Which operators carry a lower bound: 4 electrons in 5 orbitals of V(CN)₂(CH₃)₂⁺ with its V–C10 bond stretched to 2.85 Å

V(CN)₂(CH₃)₂⁺, tetrahedral at the metal, with its V–C10 bond stretched from 2.04 to 2.85 Å. Bond lengths in Å: V–C6 2.04. We keep 4 electrons in 5 localized RHF/6-31G orbitals, and freeze the other 62. Filled in the mean field: 1 = σ(V–C6), 2 = σ(V–C10). Empty: 3 = dxz(V), 4 = σ*(V–C6), 5 = dyz(V).

Let a_p and b_p remove an up and a down electron from orbital p, and E_pq = a_p†a_q + b_p†b_q. Then H = Σ h_pq E_pq + ½ Σ (pq|rs) (E_pq E_rs − δ_qr E_ps) is defined by these rounded integrals, with h_pq = h_qp and (pq|rs) = (qp|rs) = (rs|pq). Any others are set to zero. That can drop small repulsion integrals. With that and the rounding, this H is only a model of the active space. Energies are in millihartree.
h11 = −1895, h22 = −1984, h33 = −2039, h44 = −1640, h55 = −1911, h12 = 112, h14 = −180, h24 = 66, h35 = 19
(11|11) = 469, (11|22) = 374, (11|33) = 408, (11|44) = 425, (11|55) = 381, (22|22) = 570, (22|33) = 570, (22|44) = 427, (22|55) = 551, (33|33) = 684, (33|44) = 480, (33|55) = 607, (44|44) = 454, (44|55) = 450, (55|55) = 632
(12|12) = 22, (13|13) = 7, (14|14) = 129, (15|15) = 7, (23|23) = 21, (24|24) = 20, (25|25) = 19, (34|34) = 10, (35|35) = 24, (45|45) = 13
(11|12) = −48, (11|14) = −41, (11|24) = −8, (11|35) = 7, (22|12) = −20, (22|14) = 116, (22|24) = −42, (22|35) = −15, (33|12) = −32, (33|14) = 137, (33|24) = −42, (33|35) = −7, (44|12) = −42, (44|14) = 24, (44|24) = −23, (44|35) = 5, (55|12) = −28, (55|14) = 127, (55|24) = −40, (55|35) = −5
(12|14) = 9, (12|24) = 11, (12|35) = −6, (13|23) = −4, (13|25) = −2, (13|34) = 6, (14|24) = −28, (14|35) = −2, (15|25) = −3, (15|45) = 8, (23|25) = 3, (23|34) = −5, (23|45) = 4, (24|35) = −3, (25|45) = −4, (34|45) = −2

E₀ is the lowest energy of this finite-basis H for 4 electrons with total spin 0. ⟨H⟩ is linear in the moments γ_pq = ⟨E_pq⟩ and Γ(pq|rs) = ⟨E_pq E_rs⟩ − δ_qr γ_ps, the spin-free one- and two-electron reduced density matrices (RDMs). As H is real, we can take the state to be real, with γ_pq = γ_qp and Γ(pq|rs) = Γ(rs|pq) = Γ(qp|sr). Minimizing ⟨H⟩ over all values of the moments that meet a chosen set of necessary conditions is a semidefinite program, and gives a lower bound (the variational 2-RDM method, or bootstrap).

Our operators are the excitations E_pq, the triplet excitations M_pq = √6 b_p†a_q, the singlet pairs S_pq = b_q a_p + b_p a_q, the triplet pairs T_pq = √6 a_q a_p, the hole pairs S† and T†, and c_p = √2 a_p and c†. The square roots only clear fractions. Averaging a state over all directions of its spin leaves γ and Γ unchanged, so we always do so, for trial states too. Then γ and Γ determine the averages of our operators' products. Normal ordering gives
⟨E_pq†E_rs⟩ = δ_pr γ_qs + Γ(qp|rs)
⟨M_pq†M_rs⟩ = 3δ_pr γ_qs − Γ(qp|rs) − 2Γ(qs|rp)
⟨S_pq†S_rs⟩ = Γ(pr|qs) + Γ(ps|qr)
⟨T_pq†T_rs⟩ = Γ(pr|qs) − Γ(ps|qr)
For holes, add 2δ_pq w_rs + 2δ_rs w_pq − δ_ps w_rq − δ_rq w_ps to each Γ(pq|rs), where w = δ − γ.

The N-representability conditions that we impose are:
- Sum rules, two for the number of electrons and one for the total spin: R = Σ γ_pp − 4, R_pq = Σ_r Γ(pq|rr) − 3γ_pq and V_pq = Σ_r Γ(pr|rq) are zero.
- Box bounds: 0 ≤ γ_pp ≤ 2, 0 ≤ Γ(pp|qq) ≤ 4, and any other γ is within ±1 and Γ within ±2.
- ⟨A†A⟩ ≥ 0 for each single operator A above.
- The square O†O has ⟨O†O⟩ ≥ 0 for every real combination O of the operators in a chosen basis, so that their moment matrix ⟨A†B⟩ is positive semidefinite. It has a block for each type of operator, and the constant 1 counts as type E. Complete blocks give the P (S, T), Q (S†, T†) and G (E, M) conditions.

This H is small enough to diagonalize, so we do that first. To make a trial state, we take the main kets of the exact lowest state, and optimize and round their amplitudes. This trial state, which we don't normalize, gives an upper bound. In its kets, pq creates the singlet pair a_p†b_q† + a_q†b_p†, and pp creates a_p†b_p†.
ψ = 100|11 22⟩ − 17|22 44⟩ − 11|11 33⟩ − 6|11 55⟩ − 5|12 44⟩ + 3|14 22⟩ + 2|11 24⟩ − 2|11 44⟩ + 2|33 44⟩ + |44 55⟩
Its energy is U ≈ −5295.848, and its correlation energy, counted from its first ket, is 29. The orbitals hold 1.94, 1.96, 0.02, 0.07 and 0.01 electrons. By the gap we mean U minus the lower bound, and by a gain or loss a rise or fall of the lower bound. We also use E₀ to judge our progress and decide when to stop.

We start with all 111 operators in the basis. The bound is then −5296.520, and the gap is 0.672. Adding the T1 and T2 conditions as well, ⟨O†O + OO†⟩ ≥ 0 for every cubic O, would leave 0.305. The question is which of our operators the bound needs, if we let the gap grow to a limit of about 3.73. Choices are made before rounding, and ties or very near ties are broken arbitrarily. Gains, losses and computed bounds follow from the rounded gaps, so a very small gain or loss shows as zero. Moments, matrix entries, weights and other diagnostics are each rounded from unrounded values, so they can disagree in the last digits, or show as zero when small. Numbers are computed in floating point unless they are called proved. Proved bounds are rounded outwards, and the windows between them come from the printed numbers, as do percentages. By the minimizer we mean the optimal moments, taken near their analytic centre if they aren't unique.

Leaving aside the smallest blocks:
block | operators | gap without it | gap with no other block
E | 26 | 3.78 | 40.1
M | 25 | 1.199 | 260.8
S | 15 | 3.07 | 701
S† | 15 | 2.077 | 602
T | 10 | 0.781 | 2966
T† | 10 | 0.672 | 2976

The dual solution is a certificate: it writes ⟨H⟩ as the bound plus nonnegative terms, such as weighted squares. A term's slack is its value in ψ, so the slacks add up to the gap and show where the bound, or ψ, falls short. In a tight certificate, an operator's square can therefore have a large weight only if the operator nearly annihilates ψ. A certificate's split into squares isn't unique, so squares that we quote in different places can come from different splits.

These are some of the certificate's main squares:
weight | operator | slack
119 | E14 − 0.52 E11 − 0.46 E44 + 1.12 + … | 0.11
62 | S44 − 0.45 S14 + 0.19 S11 + 0.08 S24 + … | 0.09
58 | S14† − 0.84 S11† + 0.18 S12† − 0.12 S44† + … | 0.05
38 | M44 + 0.24 M11 − 0.23 M14 + 0.14 M22 + … | 0.004
25 | T14 − 0.26 T24 + 0.03 T35 − 0.03 T12 | 0.01
22 | S55 + 0.31 S33 + 0.24 S14 − 0.12 S24 + … | 0.03
16 | E23 − 0.84 E13 + 0.31 E15 + 0.17 E43 + … | 0.06
15 | S11† + 0.7 S22† − 0.35 S12† + 0.22 S44† + … | 0.05
14 | S33 − 0.12 S24 + 0.12 S22 + 0.11 S14 + … | 0.03
The sum E11 + E44 counts the electrons in σ(V–C6) and σ*(V–C6) together, and that number fluctuates much less than its parts: its variance is 0.0070 in ψ, against 0.11 for E11 alone.
To see why S44 and S11 go together, note that S44|22 44⟩ = S11|11 22⟩. These kets have amplitudes −17 and 100 in ψ, so they cancel in S44 + 0.17 S11. Its square averages to 0.021 in ψ, against 0.13 for S44 alone.
Note that S11†|22 44⟩ = S44†|11 22⟩. These kets have amplitudes −17 and 100 in ψ, so they cancel in S11† + 0.17 S44†. Its square averages to less than 0.0001 in ψ, against 0.11 for S11† alone.

We first remove the whole of blocks T†, c and c†, which leaves a gap of 0.672. We then try removing each operator in turn, and drop E45, E55, M13, M15, M21, M23, M25, M31, M32, M33, M34, M43, M45, M51, M52, M54, S15, S34, S13†, S15†, S23†, S25†, S34† and S45†, which add little. That leaves a gap of 0.689. From here we remove one operator at a time. Removing an operator is like adding an infinite ε to its diagonal entry in the moment matrix. As ε grows, the bound falls at the rate Z, the operator's diagonal entry in the certificate's Gram matrix. But Z shrinks as other operators take over, at first over the range r = −Z/(dZ/dε). So Zr is a rough guide to the loss. It is usually too low, and far too low if the others can't take over fully. One extra solve gives Z and r for every operator, from the interior-point solver's Hessian on the central path at a barrier weight of gap/200. The first time, we try every removal by solving again. After that we try the four with the least Zr, five at random, and those that lost least when last tried. We take the one that loses least, and the tables show it with a random sample of the others that we tried.

With 67 operators left, the gap is 0.689. We try 67 removals, and show 7.
operator | Z | r | Zr | loss
E13 | 10 | 0.022 | 0.22 | 0.278
E51 | 0.0056 | 1.3 | 0.007 | 0.008
E52 | 0.11 | 0.72 | 0.079 | 0.110
M12 | 0.40 | 0.077 | 0.031 | 0.046
S45 | 4.1 | 0.0060 | 0.025 | 0.018
S11† | 58 | 0.017 | 1.0 | 1.621
S12† | 7.6 | 0.011 | 0.084 | 0.247
We remove E51, which moves an electron from σ(V–C6) to dyz(V).

Next we remove E34, which leaves a gap of 0.706.

With 65 operators left, the gap is 0.706. We try 11 removals, and show 8.
operator | Z | r | Zr | loss
E12 | 0.64 | 0.012 | 0.008 | 0.012
E43 | 0.35 | 0.024 | 0.008 | 0.008
M24 | 0.94 | 0.012 | 0.011 | 0.012
M41 | 0.085 | 0.11 | 0.009 | 0.008
M55 | 1.6 | 0.0044 | 0.007 | 0.020
S12 | 0.41 | 0.62 | 0.25 | 0.518
S23 | 3.1 | 0.0066 | 0.020 | 0.016
T15 | 2.1 | 0.024 | 0.050 | 0.063
We remove M41, which moves an electron from σ(V–C6) to σ*(V–C6) and flips its spin.
The new minimizer has Γ(15|54) = 0.004 (0.000 in ψ; coefficient 16 in ⟨H⟩, counting every term with this moment) and Γ(14|14) = −0.336 (−0.328 in ψ; coefficient 129 in ⟨H⟩). For A = M55, B = M14, C = M41 and D = M42,
⟨A†A⟩ = 3γ55 − 3Γ(55|55) = 0.0023
⟨A†B⟩ = −Γ(14|55) − 2Γ(15|54) = −0.0059, ⟨B†B⟩ = 3γ44 − 2Γ(11|44) − Γ(14|41) = 0.1911
⟨A†C⟩ = −Γ(14|55) − 2Γ(15|54) = −0.0059, ⟨B†C⟩ = −3Γ(14|14) = 1.0073, ⟨C†C⟩ = 3γ11 − 2Γ(11|44) − Γ(14|41) = 5.781
⟨A†D⟩ = −Γ(24|55) − 2Γ(25|54) = 0.000, ⟨B†D⟩ = −3Γ(14|24) = −0.241, ⟨C†D⟩ = 3γ12 − 2Γ(12|44) − Γ(14|42) = 0.00, ⟨D†D⟩ = 3γ22 − 2Γ(22|44) − Γ(24|42) = 5.68
So O = A + 0.73B − 0.13C + 0.03D has ⟨O†O⟩ = −0.0019, against 0.00051 in ψ.

Next we remove S35†, which leaves a gap of 0.724.

With 63 operators left, the gap is 0.724. We try 10 removals, and show 7.
operator | Z | r | Zr | loss
E12 | 0.57 | 0.016 | 0.009 | 0.011
E14 | 116 | 0.0053 | 0.61 | 3.85
E53 | 1.9 | 0.0072 | 0.014 | 0.058
E54 | 0.24 | 0.046 | 0.011 | 0.012
M24 | 0.37 | 0.023 | 0.009 | 0.012
M55 | 1.7 | 0.0041 | 0.007 | 0.015
S35 | 32 | 0.0038 | 0.12 | 0.411
We remove E12, which moves an electron from σ(V–C10) to σ(V–C6). That makes S11† matter more: its loss rises from 3.36 to 34.7.

With 62 operators left, the gap is 0.735. We try 9 removals, and show 8.
operator | Z | r | Zr | loss
E21 | 0.88 | 0.031 | 0.027 | 0.040
E22 | 0.76 | 0.035 | 0.027 | 0.182
E53 | 1.8 | 0.0072 | 0.013 | 0.049
E54 | 0.22 | 0.046 | 0.010 | 0.012
M24 | 0.35 | 0.022 | 0.008 | 0.012
M55 | 1.7 | 0.0044 | 0.007 | 0.016
S25 | 5.8 | 0.0027 | 0.016 | 0.015
S44 | 62 | 0.018 | 1.1 | 21.40
We remove E54, which moves an electron from σ*(V–C6) to dyz(V).

With 61 operators left, the gap is 0.747. We try 9 removals, and show 8.
operator | Z | r | Zr | loss
E11 | 18 | 0.0067 | 0.12 | 0.309
E15 | 6.0 | 0.0086 | 0.052 | 0.152
M24 | 0.35 | 0.023 | 0.008 | 0.011
M55 | 1.7 | 0.0044 | 0.007 | 0.014
S14 | 19 | 0.0085 | 0.16 | 2.096
S44† | 1.8 | 1.0 | 1.8 | 2.94
T15 | 2.5 | 0.037 | 0.093 | 0.213
T34 | 0.81 | 0.019 | 0.015 | 0.030
We remove M24, which moves an electron from σ*(V–C6) to σ(V–C10) and flips its spin.
The new minimizer has Γ(44|44) = 0.0681 (0.0661 in ψ) and Γ(24|24) = −0.070 (−0.038 in ψ; coefficient 20 in ⟨H⟩). For A = M44, B = M24, C = M22 and D = M42,
⟨A†A⟩ = 3γ44 − 3Γ(44|44) = 0.0069
⟨A†B⟩ = −3Γ(24|44) = −0.0047, ⟨B†B⟩ = 3γ44 − 2Γ(22|44) − Γ(24|42) = 0.0219
⟨A†C⟩ = −Γ(22|44) − 2Γ(24|42) = −0.0040, ⟨B†C⟩ = 3γ24 − 3Γ(22|24) = −0.0098, ⟨C†C⟩ = 3γ22 − 3Γ(22|22) = 0.017
⟨A†D⟩ = 3γ24 − 3Γ(24|44) = 0.113, ⟨B†D⟩ = −3Γ(24|24) = 0.210, ⟨C†D⟩ = −3Γ(22|24) = −0.128, ⟨D†D⟩ = 3γ22 − 2Γ(22|44) − Γ(24|42) = 5.68
So O = A + 0.7B + 0.3C − 0.04D has ⟨O†O⟩ = −0.0026, against 0.0039 in ψ.

With 60 operators left, the gap is 0.758. We try 12 removals, and show 5.
operator | Z | r | Zr | loss
M22 | 1.6 | 0.029 | 0.046 | 0.102
M55 | 1.6 | 0.0043 | 0.007 | 0.013
S23 | 3.2 | 0.0060 | 0.019 | 0.018
T25 | 30 | 0.0064 | 0.19 | 3.11
T45 | 1.1 | 0.014 | 0.015 | 0.031
We remove M55, which flips the spin in dyz(V).
The new minimizer has Γ(55|55) = 0.0082 (0.0070 in ψ) and γ35 = −0.004 (0.000 in ψ; coefficient 38 in ⟨H⟩). For A = M55, B = M11, C = M12 and D = M53,
⟨A†A⟩ = 3γ55 − 3Γ(55|55) = 0.0008
⟨A†B⟩ = −Γ(11|55) − 2Γ(15|51) = 0.0048, ⟨B†B⟩ = 3γ11 − 3Γ(11|11) = 0.019
⟨A†C⟩ = −Γ(12|55) − 2Γ(15|52) = −0.0001, ⟨B†C⟩ = 3γ12 − 3Γ(11|12) = 0.039, ⟨C†C⟩ = 3γ22 − 2Γ(11|22) − Γ(12|21) = 0.18
⟨A†D⟩ = 3γ35 − 3Γ(35|55) = −0.0090, ⟨B†D⟩ = −Γ(11|35) − 2Γ(13|51) = 0.003, ⟨C†D⟩ = −Γ(12|35) − 2Γ(15|32) = −0.008, ⟨D†D⟩ = 3γ33 − 2Γ(33|55) − Γ(35|53) = 0.10
So O = A − 0.4B + 0.1C + 0.1D has ⟨O†O⟩ = −0.0025, against 0.0016 in ψ.

Next we remove these, with the gap after each: S13 → 0.781; S25 → 0.801.

With 57 operators left, the gap is 0.801. We try 15 removals, and show 5.
operator | Z | r | Zr | loss
E35 | 15 | 0.0050 | 0.075 | 0.315
E53 | 3.0 | 0.013 | 0.039 | 0.186
S23 | 1.4 | 0.011 | 0.015 | 0.015
T13 | 0.53 | 0.073 | 0.039 | 0.061
T14 | 29 | 0.014 | 0.41 | 0.108
We remove S23, which takes a singlet pair from σ(V–C10) and dxz(V).
The new minimizer has Γ(24|35) = 0.007 (0.000 in ψ; coefficient −6 in ⟨H⟩), Γ(25|34) = 0.005 (0.000 in ψ; coefficient 0 in ⟨H⟩), Γ(22|33) = 0.001, Γ(23|32) = −0.001, Γ(44|55) = 0.005 and Γ(45|54) = −0.003. For O = S23 − 0.9 S45,
⟨O†O⟩ = [Γ(22|33) + Γ(23|32)] + 0.81[Γ(44|55) + Γ(45|54)] − 1.8[Γ(24|35) + Γ(25|34)] = 0.000 + 0.002 − 0.022 = −0.020, against 0.0002 in ψ.

Next we remove S45, which leaves a gap of 0.816.

With 55 operators left, the gap is 0.816. We try 9 removals, and show 8.
operator | Z | r | Zr | loss
E14 | 113 | 0.0078 | 0.88 | 6.13
E22 | 1.1 | 0.031 | 0.034 | 0.232
E24 | 16 | 0.029 | 0.46 | 1.750
E42 | 0.29 | 1.0 | 0.29 | 0.457
M12 | 0.42 | 0.095 | 0.040 | 0.062
T13 | 0.57 | 0.077 | 0.044 | 0.066
T34 | 0.87 | 0.042 | 0.037 | 3.22
T45 | 1.4 | 0.017 | 0.024 | 0.065
We remove M12, which moves an electron from σ(V–C10) to σ(V–C6) and flips its spin.
The new minimizer has Γ(11|35) = −0.014 (0.000 in ψ; coefficient 14 in ⟨H⟩). For A = M35, B = M11, C = M53 and D = M12,
⟨A†A⟩ = 3γ55 − 2Γ(33|55) − Γ(35|53) = 0.0258
⟨A†B⟩ = −Γ(11|35) − 2Γ(13|51) = 0.0049, ⟨B†B⟩ = 3γ11 − 3Γ(11|11) = 0.0189
⟨A†C⟩ = −3Γ(35|35) = −0.0447, ⟨B†C⟩ = −Γ(11|35) − 2Γ(13|51) = 0.0049, ⟨C†C⟩ = 3γ33 − 2Γ(33|55) − Γ(35|53) = 0.096
⟨A†D⟩ = −Γ(12|53) − 2Γ(13|52) = −0.0022, ⟨B†D⟩ = 3γ12 − 3Γ(11|12) = 0.041, ⟨C†D⟩ = −Γ(12|35) − 2Γ(15|32) = −0.015, ⟨D†D⟩ = 3γ22 − 2Γ(11|22) − Γ(12|21) = 0.178
So O = A − 0.8B + 0.5C + 0.2D has ⟨O†O⟩ = −0.0044, against 0.0038 in ψ.

With 54 operators left, the gap is 0.878. We try 11 removals, and show 9.
operator | Z | r | Zr | loss
E31 | 0.028 | 1.6 | 0.045 | 0.070
E33 | 2.0 | 0.020 | 0.040 | 0.870
E44 | 21 | 0.0075 | 0.16 | 0.398
E52 | 0.13 | 1.1 | 0.14 | 0.250
S33 | 18 | 0.092 | 1.7 | 13.67
T12 | 0.024 | 4.0 | 0.10 | 0.134
T13 | 0.82 | 0.086 | 0.071 | 0.110
T34 | 1.0 | 0.038 | 0.038 | 3.23
T45 | 1.6 | 0.012 | 0.019 | 0.056
We remove T45, which takes a triplet pair from σ*(V–C6) and dyz(V). That makes the constant matter more: its loss rises from 0.473 to 2.77.
The new minimizer has Γ(25|54) = −0.020 (0.000 in ψ; coefficient −8 in ⟨H⟩), Γ(22|55) = 0.000, Γ(24|55) = −0.004, Γ(25|52) = 0.000, Γ(44|55) = 0.000 and Γ(45|54) = 0.000. For O = T25 − T45,
⟨O†O⟩ = [Γ(22|55) − Γ(25|52)] + [Γ(44|55) − Γ(45|54)] − 2[Γ(24|55) − Γ(25|54)] = 0.000 + 0.000 − 0.032 = −0.032, against 0.0006 in ψ.

Next we remove S24†, which leaves a gap of 1.003.

With 52 operators left, the gap is 1.003. We try 11 removals, and show 7.
operator | Z | r | Zr | loss
E25 | 17 | 0.010 | 0.17 | 1.023
E31 | 0.032 | 1.5 | 0.048 | 0.077
E43 | 0.62 | 0.038 | 0.024 | 0.102
M14 | 0.58 | 0.12 | 0.070 | 0.119
M22 | 2.2 | 0.063 | 0.14 | 0.306
S33 | 17 | 0.12 | 2.0 | 15.20
T13 | 0.67 | 0.074 | 0.050 | 0.098
We remove E31, which moves an electron from σ(V–C6) to dxz(V).
The new minimizer has Γ(13|25) = 0.07 (0.00 in ψ; coefficient −4 in ⟨H⟩). For A = E25, B = E52 and C = E31,
⟨A†A⟩ = γ55 + Γ(25|52) = 0.0090
⟨A†B⟩ = Γ(25|25) = −0.129, ⟨B†B⟩ = γ22 + Γ(25|52) = 1.95
⟨A†C⟩ = Γ(13|25) = 0.070, ⟨B†C⟩ = Γ(13|52) = 0.00, ⟨C†C⟩ = γ11 + Γ(13|31) = 1.91
So O = A + 0.07B − 0.04C has ⟨O†O⟩ = −0.0020, against 0.0033 in ψ.

With 51 operators left, the gap is 1.080. We try 10 removals, and show 9.
operator | Z | r | Zr | loss
E13 | 13 | 0.063 | 0.82 | 2.02
E22 | 1.2 | 0.051 | 0.061 | 5.83
E42 | 0.34 | 1.2 | 0.41 | 0.651
E43 | 0.66 | 0.036 | 0.024 | 0.112
M14 | 0.56 | 0.12 | 0.067 | 0.112
M35 | 5.6 | 0.020 | 0.11 | 0.206
S44 | 59 | 0.032 | 1.9 | 30.5
T13 | 0.71 | 0.074 | 0.053 | 0.103
T14 | 22 | 0.012 | 0.26 | 0.122
We remove T13, which takes a triplet pair from σ(V–C6) and dxz(V).
The new minimizer has Γ(12|33) = 0.019 (0.000 in ψ; coefficient −64 in ⟨H⟩) and Γ(11|35) = −0.026 (0.000 in ψ; coefficient 14 in ⟨H⟩). For A = T23, B = T15 and C = T13,
⟨A†A⟩ = Γ(22|33) − Γ(23|32) = 0.004
⟨A†B⟩ = Γ(12|53) − Γ(13|52) = 0.010, ⟨B†B⟩ = Γ(11|55) − Γ(15|51) = 0.031
⟨A†C⟩ = Γ(12|33) − Γ(13|32) = 0.021, ⟨B†C⟩ = Γ(11|35) − Γ(13|51) = −0.035, ⟨C†C⟩ = Γ(11|33) − Γ(13|31) = 0.07
So O = A − 0.6B − 0.5C has ⟨O†O⟩ = −0.021, against 0.025 in ψ.

With 50 operators left, the gap is 1.183. We try 10 removals, and show 7.
operator | Z | r | Zr | loss
E24 | 19 | 0.060 | 1.1 | 11.07
M14 | 0.47 | 0.11 | 0.052 | 0.091
M22 | 2.2 | 0.033 | 0.073 | 0.265
M42 | 0.018 | 4.1 | 0.074 | 0.086
S35 | 24 | 0.010 | 0.24 | 10.58
S33† | 0.14 | 2.1 | 0.29 | 0.661
T14 | 23 | 0.011 | 0.25 | 0.126
We remove M42, which moves an electron from σ(V–C10) to σ*(V–C6) and flips its spin.
The new minimizer has Γ(44|44) = 0.070 (0.066 in ψ) and γ24 = 0.056 (0.040 in ψ; coefficient 132 in ⟨H⟩). For A = M44, B = M14 and C = M42,
⟨A†A⟩ = 3γ44 − 3Γ(44|44) = 0.0044
⟨A†B⟩ = −3Γ(14|44) = 0.020, ⟨B†B⟩ = 3γ44 − 2Γ(11|44) − Γ(14|41) = 0.19
⟨A†C⟩ = 3γ24 − 3Γ(24|44) = 0.165, ⟨B†C⟩ = −3Γ(14|24) = −0.27, ⟨C†C⟩ = 3γ22 − 2Γ(22|44) − Γ(24|42) = 5.69
So O = A − 0.2B − 0.04C has ⟨O†O⟩ = −0.0044, against 0.00078 in ψ.

Next we remove these, with the gap after each: M14 → 1.324; M53 → 1.547.

With 47 operators left, the gap is 1.547. We try 15 removals, and show 7.
operator | Z | r | Zr | loss
E21 | 5.4 | 0.12 | 0.65 | 28.5
E22 | 1.0 | 0.046 | 0.046 | 8.36
E33 | 3.4 | 0.022 | 0.075 | 40.1
E52 | 0.15 | 1.1 | 0.17 | 0.331
M22 | 3.0 | 0.048 | 0.14 | 0.225
M35 | 2.5 | 0.035 | 0.088 | 0.190
S55 | 24 | 0.060 | 1.4 | 36.7
We remove M35, which moves an electron from dyz(V) to dxz(V) and flips its spin.
The new minimizer has Γ(34|45) = −0.017 (0.000 in ψ; coefficient −4 in ⟨H⟩), γ44 = 0.073, γ55 = 0.014, Γ(33|55) = 0.004, Γ(35|44) = −0.002, Γ(35|53) = 0.002 and Γ(44|44) = 0.071. For O = M44 − 0.7 M35,
⟨O†O⟩ = [3γ44 − 3Γ(44|44)] + 0.49[3γ55 − 2Γ(33|55) − Γ(35|53)] + 1.4[2Γ(34|45) + Γ(35|44)] = 0.006 + 0.016 − 0.050 = −0.028, against 0.018 in ψ.

Next we remove M22, which leaves a gap of 1.918.

With 45 operators left, the gap is 1.918. We try 12 removals, and show 6.
operator | Z | r | Zr | loss
E14 | 159 | 0.046 | 7.3 | 24.89
S24 | 1.5 | 0.20 | 0.30 | 19.60
S35 | 8.7 | 0.028 | 0.24 | 10.32
S12† | 8.1 | 0.019 | 0.15 | 4.97
S55† | 0.075 | 2.5 | 0.19 | 0.358
T12 | 0.050 | 6.2 | 0.31 | 0.368
We remove S55†, which puts a singlet pair into dyz(V).
The new minimizer has Γ(12|22) = 0.003 (0.015 in ψ; coefficient −40 in ⟨H⟩) and Γ(22|22) = 1.939 (1.957 in ψ). For A = S22†, B = S12†, C = S33† and D = S55†,
⟨A†A⟩ = 4 − 4γ22 + 2Γ(22|22) = 0.098
⟨A†B⟩ = −2γ12 + 2Γ(12|22) = −0.0333, ⟨B†B⟩ = 2 − γ11 − γ22 + Γ(11|22) + Γ(12|21) = 0.018
⟨A†C⟩ = 2Γ(23|23) = −0.484, ⟨B†C⟩ = 2Γ(13|23) = 0.093, ⟨C†C⟩ = 4 − 4γ33 + 2Γ(33|33) = 3.93
⟨A†D⟩ = 2Γ(25|25) = −0.324, ⟨B†D⟩ = 2Γ(15|25) = −0.003, ⟨C†D⟩ = 2Γ(35|35) = 0.04, ⟨D†D⟩ = 4 − 4γ55 + 2Γ(55|55) = 3.97
So O = A + 0.9B + 0.1C + 0.1D has ⟨O†O⟩ = −0.013, against 0.011 in ψ.

Next we remove T14, which leaves a gap of 2.532.

With 43 operators left, the gap is 2.532. We try 11 removals, and show 8.
operator | Z | r | Zr | loss
E22 | 2.1 | 0.048 | 0.10 | 8.12
E33 | 2.7 | 0.024 | 0.065 | 39.9
E41 | 5.4 | 0.71 | 3.8 | 8.06
E52 | 0.21 | 1.0 | 0.21 | 0.405
S14 | 12 | 0.0060 | 0.072 | 33.1
S11† | 44 | 0.081 | 3.6 | 34.3
S44† | 1.1 | 1.4 | 1.5 | 3.41
T12 | 0.010 | 7.0 | 0.070 | 0.116
We remove T12, which takes a triplet pair from σ(V–C6) and σ(V–C10).

With 42 operators left, the gap is 2.648. We try 14 removals, and show 6.
operator | Z | r | Zr | loss
E32 | 0.35 | 1.2 | 0.42 | 0.71
S11 | 2.1 | 1.3 | 2.7 | 16.76
S12† | 5.6 | 0.027 | 0.15 | 4.76
S14† | 49 | 0.032 | 1.6 | 8.95
T15 | 3.7 | 0.089 | 0.33 | 0.343
T24 | 0.33 | 0.32 | 0.11 | 2.16
We remove T15, which takes a triplet pair from σ(V–C6) and dyz(V).

Next we remove these, with the gap after each: T23 → 3.12; S33† → 3.70.

Every removal that we try now would take the gap past our limit, so we stop. A check of all the removals shows that the cheapest, of E42, would raise it to 4.34. We end with these 39 operators, for which the bound is −5299.55 and the gap is 3.70:
Block E: all but E12, E31, E34, E45, E51, E54 and E55
Block M: M11, M44
Block S: all but S13, S15, S23, S25, S34 and S45
Block S†: S11†, S12†, S14†, S22†, S44†
Block T: T24, T25, T34, T35

Losses don't add. Two operators that can stand in for each other lose more together than the sum, and two that need each other lose less. We try a random 40 of the 459 pairs that share an orbital or a block. These are the three that lose most relative to the sum, the two that lose least, and three more at random:
A | B | without A | without B | without both
E22 | T25 | 8.53 | 15.97 | 24.43
E25 | E41 | 26.9 | 8.59 | 36.9
E25 | E53 | 26.9 | 24.37 | 51.6
E25 | S22 | 26.9 | 15.09 | 71.1
E44 | S44 | 4.87 | 60.3 | 286.7
E44 | S44† | 4.87 | 3.59 | 24.07
M11 | M44 | 1.25 | 1.25 | 1.25
S14 | S55 | 56.1 | 91.8 | 116.1

For a proof in whole numbers, we take the conditions that we chose, and leave out operators or split blocks wherever that loses little. We then search for whole numbers near their sum-of-squares certificate for 20⟨H⟩, by lattice reduction and simulated annealing, having found nothing good enough for 10⟨H⟩. Each Gram matrix Z below is given by its lower triangle. It is positive semidefinite, since in Gaussian elimination every pivot is positive, and so Σ Z_AB ⟨A†B⟩ ≥ 0.

1: 5869
E14: 3401 2892
E11: −2685 −1587 1342
E44: −2471 −1502 1224 1132
E35: −1006 −27 504 420 707
E21: 304 176 −152 −176 −120 266
E24: −816 −576 369 334 21 58 203
E33: −176 171 −14 −6 183 −80 −36 181
E53: 258 −34 −94 −50 −188 −120 −47 −41 161
E22: −331 −186 39 49 0 −12 48 99 −30 131
E41: 654 552 −305 −290 −6 43 −109 29 −13 −36 106
E42: −138 −127 54 52 −13 0 28 −4 −1 18 −24 7
Pivots: 5869, 921, 113, 12, 153, 75, 33, 2.4, 1.4, 0.02, 0.04, 0.03

E25: 533
E13: −40 342
E23: 95 −224 264
E15: −204 40 0 229
E43: 0 −40 −20 0 32
E32: 13 −46 50 6 −2 10
E52: 40 −34 27 −18 4 5 6
Pivots: 533, 339, 108, 124, 3.1, 0.15, 0.09

M44: 729
M11: 430 259
Pivots: 729, 5.4

S44: 1189
S14: −108 406
S55: 65 80 406
S33: 50 60 214 359
S35: −20 0 105 14 146
S24: 17 −104 −40 −49 38 45
S11: 213 −28 35 35 0 2 41
S22: 66 19 75 80 10 −13 18 23
S12: −138 −9 −21 −17 −6 2 −25 −11 18
Pivots: 1189, 396, 384, 245, 110, 1.1, 0.06, 0.07, 0.14

S14†: 1095
S11†: −786 999
S22†: 91 92 74
S12†: 226 −171 25 60
S44†: −106 156 20 −24 25
Pivots: 1095, 435, 10, 3.9, 0.008

T35: 495
T24: 42 4
Pivots: 495, 0.44

T25: 418
T34: 80 19
Pivots: 418, 3.7

Single squares, with |O|² = O†O: 296|S45|² + 336|S34|²
Sum rules: −23357 R + 2171 R11 − 1120 R12 + 5080 R14 + 5153 R22 − 1600 R24 + 6017 R33 − 540 R35 + 3240 R44 + 5449 R55 − 126 V11 + 288 V12 + 320 V14 + 222 V22 − 160 V24 − 76 V33 − 80 V35 − 73 V44 + 37 V55
Subtract the averages of all these from 20⟨H⟩. For example, these coefficients of 20⟨H⟩ split as follows:
γ12: 4480 = 536 (E) + 584 (S†) + 3360 (sum rules)
γ14: −7200 = 4472 (E) + 3568 (S†) − 15240 (sum rules)
γ24: 2640 = −1708 (E) − 452 (S†) + 4800 (sum rules)
Γ(11|14): −1640 = −3784 (E) − 112 (S) − 3144 (S†) + 5400 (sum rules)
Γ(12|21): 440 = 266 (E) + 18 (S) + 60 (S†) + 96 (sum rules)
Γ(14|14): 2580 = 1104 (E) + 852 (S) + 624 (S†)
Γ(14|22): 4640 = −444 (E) + 4 (S) + 5080 (sum rules)
Γ(14|24): −1120 = −472 (E) − 552 (S) − 96 (S†)
Γ(22|24): −1680 = 132 (E) − 52 (S) − 1760 (sum rules)
Γ(23|23): 420 = 100 (E) + 320 (S)
The remainder is −105999 + 15γ55 + 32Γ(22|33) + 33Γ(33|55) + 15Γ(44|55) + 22Γ(55|55), which by the box bounds is at least −105999.
So E₀ ≥ −105999/20. The computed bound was −5299.55, so this shorter proof gives up 0.40.

With the trial state, we have proved −5299.95 ≤ E₀ ≤ −5295.84, a window of 4.11, or 14% of ψ's correlation energy. Our earlier diagonalization gave E₀ ≈ −5296.14, so the lower bound is off by 3.81 and the upper by 0.30.